A wire network of eight cells at flux 1/3 per square

· · 1 · ·
· 2 3 4 5
6 7 8 · ·

Equal digits mark the unit squares of one cell, and thin wires follow the cells' outlines. With f = 1/3 flux quanta per square, bound the lowest eigenvalue λ of (−i d/ds − a)², where a is the vector potential along a wire and junctions are Kirchhoff. In a superconductor, λ sets the Little–Parks shift of Tc.

Bounds are rounded outwards (lower ones down, upper ones up). Percentages come from the printed bounds.

From the picture's lower left corner, the junctions are at A(2, 2), B(3, 2), C(4, 2), D(1, 1), E(2, 1), F(3, 1), G(4, 1), H(1, 0), I(2, 0). A ring of length P whose flux is δ from an integer costs at least (2πδ/P)². Share out each wire's kinetic energy among rings:

cells enclosed | wires | P | flux | level | share | share×level ≥
1 | AB AB′ | 4 | 1/3 | π²/36 | 1/2 | 0.137
2 | AD AE DE | 4 | 1/3 | π²/36 | 1/2 | 0.137
4 | BC BF CG FG | 4 | 1/3 | π²/36 | 1/2 | 0.137
5 | CG CG′ | 4 | 1/3 | π²/36 | 1/2 | 0.137
6 | DH DH′ | 4 | 1/3 | π²/36 | 1/2 | 0.137
7 | DE DH EI HI | 4 | 1/3 | π²/36 | 1/2 | 0.137
8 | EF EI FI | 4 | 1/3 | π²/36 | 1/2 | 0.137
1, 3, 4, 5 | AB′ AE BC CG′ EF FG | 10 | 4/3 | π²/225 | 1/2 | 0.021
2, 3, 6, 7, 8 | AB AD BF DH′ FI HI | 10 | 5/3 | π²/225 | 1/2 | 0.021

No wire's shares may exceed 1 in all, and each wire collects share×level from every ring through it. The phase θ is for later.

wire | cells beside it | ℓ | θ = 2πf∫x dy | share used | cost per probability
AB | 1, 3 | 1 | 0 | 1 | 0.137 + 0.021 = 0.158
AB′ | 1 | 3 | −2π/3 | 1 | 0.137 + 0.021 = 0.158
AD | 2 | 2 | −2π/3 | 1 | 0.137 + 0.021 = 0.158
AE | 2, 3 | 1 | −4π/3 | 1 | 0.137 + 0.021 = 0.158
BC | 4 | 1 | 0 | 1 | 0.137 + 0.021 = 0.158
BF | 3, 4 | 1 | −2π | 1 | 0.137 + 0.021 = 0.158
CG | 4, 5 | 1 | −8π/3 | 1 | 0.137 + 0.137 = 0.274
CG′ | 5 | 3 | −10π/3 | 1 | 0.137 + 0.021 = 0.158
DE | 2, 7 | 1 | 0 | 1 | 0.137 + 0.137 = 0.274
DH | 6, 7 | 1 | −2π/3 | 1 | 0.137 + 0.137 = 0.274
DH′ | 6 | 3 | 0 | 1 | 0.137 + 0.021 = 0.158
EF | 3, 8 | 1 | 0 | 1 | 0.137 + 0.021 = 0.158
EI | 7, 8 | 1 | −4π/3 | 1 | 0.137 + 0.137 = 0.274
FG | 4 | 1 | 0 | 1 | 0.137 + 0.021 = 0.158
FI | 8 | 2 | −2π | 1 | 0.137 + 0.021 = 0.158
HI | 7 | 1 | 0 | 1 | 0.137 + 0.021 = 0.158

The cheapest wire bounds the whole, so λ ≥ 0.158, set by AB, AB′, AD, AE, BC, BF, CG′, DH′, EF, FG, FI and HI. From above, London's trial state has constant modulus. If its phase winds (0, 0, 1, 0, 0, 0, 1, 0) times around the cells, its loop currents 2πj obey Kirchhoff's equations, with lengths as resistances and winding − flux as the source:

4j₁ − j₃ = −1/3
4j₂ − j₃ − j₇ = −1/3
−j₁ − j₂ + 4j₃ − j₄ − j₈ = 1 − 1/3
−j₃ + 4j₄ − j₅ = −1/3
−j₄ + 4j₅ = −1/3
4j₆ − j₇ = −1/3
−j₂ − j₆ + 4j₇ − j₈ = 1 − 1/3
−j₃ − j₇ + 4j₈ = −1/3

Thus j ≈ (−0.05154, −0.01459, 0.12719, −0.07719, −0.10263, −0.04639, 0.14777, −0.01459), and Σj×(right side) ≈ 0.28562. Times 4π², over the total length 24, this gives λ ≤ 0.4699. The windings (0, 0, 1, 0, 0, 0, 0, 0) give the next-lowest value, 0.5033.

Solving on each wire gives an exact count. The levels below k² number Σ⌊kℓ/π⌋ plus the negative pivots of the Hermitian matrix with diagonal Σ cot kℓ and off-diagonals −Σexp(iθ)/sin kℓ.

Here every kℓ is below π, so only the pivots count.

k | pivots, A to I | count
0.6232 | 2.81, 3.07, 1.52, 2.25, 3.10, 2.63, 0.504, 0.821, 0.00041 | 0
0.6233 | 2.81, 3.07, 1.52, 2.25, 3.10, 2.62, 0.503, 0.817, −0.0083 | 1

The count gives 0.38837 ≤ λ ≤ 0.38851. The rings reach 41% of that upper bound, and London's exceeds it by 21%.

The three methods at this and other fields:

flux f | rings' bound, best shares | λ | London's bound | windings
1/16 | 0.0196 | 0.0288 to 0.0289 | 0.0290 | (0, 0, 0, 0, 0, 0, 0, 0)
1/8 | 0.0686 | 0.113 to 0.114 | 0.116 | (0, 0, 0, 0, 0, 0, 0, 0)
3/16 | 0.107 | 0.219 to 0.220 | 0.261 | (0, 0, 0, 0, 0, 0, 0, 0)
1/4 | 0.163 | 0.290 to 0.291 | 0.365 | (0, 0, 1, 0, 0, 0, 0, 0)
1/3 | 0.159 | 0.38837 to 0.38851 | 0.470 | (0, 0, 1, 0, 0, 0, 1, 0)
3/8 | 0.213 | 0.422 to 0.423 | 0.488 | (0, 0, 1, 0, 0, 0, 1, 0)
1/2 | 0.339 | 0.501 to 0.502 | 0.585 | (0, 0, 1, 0, 1, 0, 1, 0)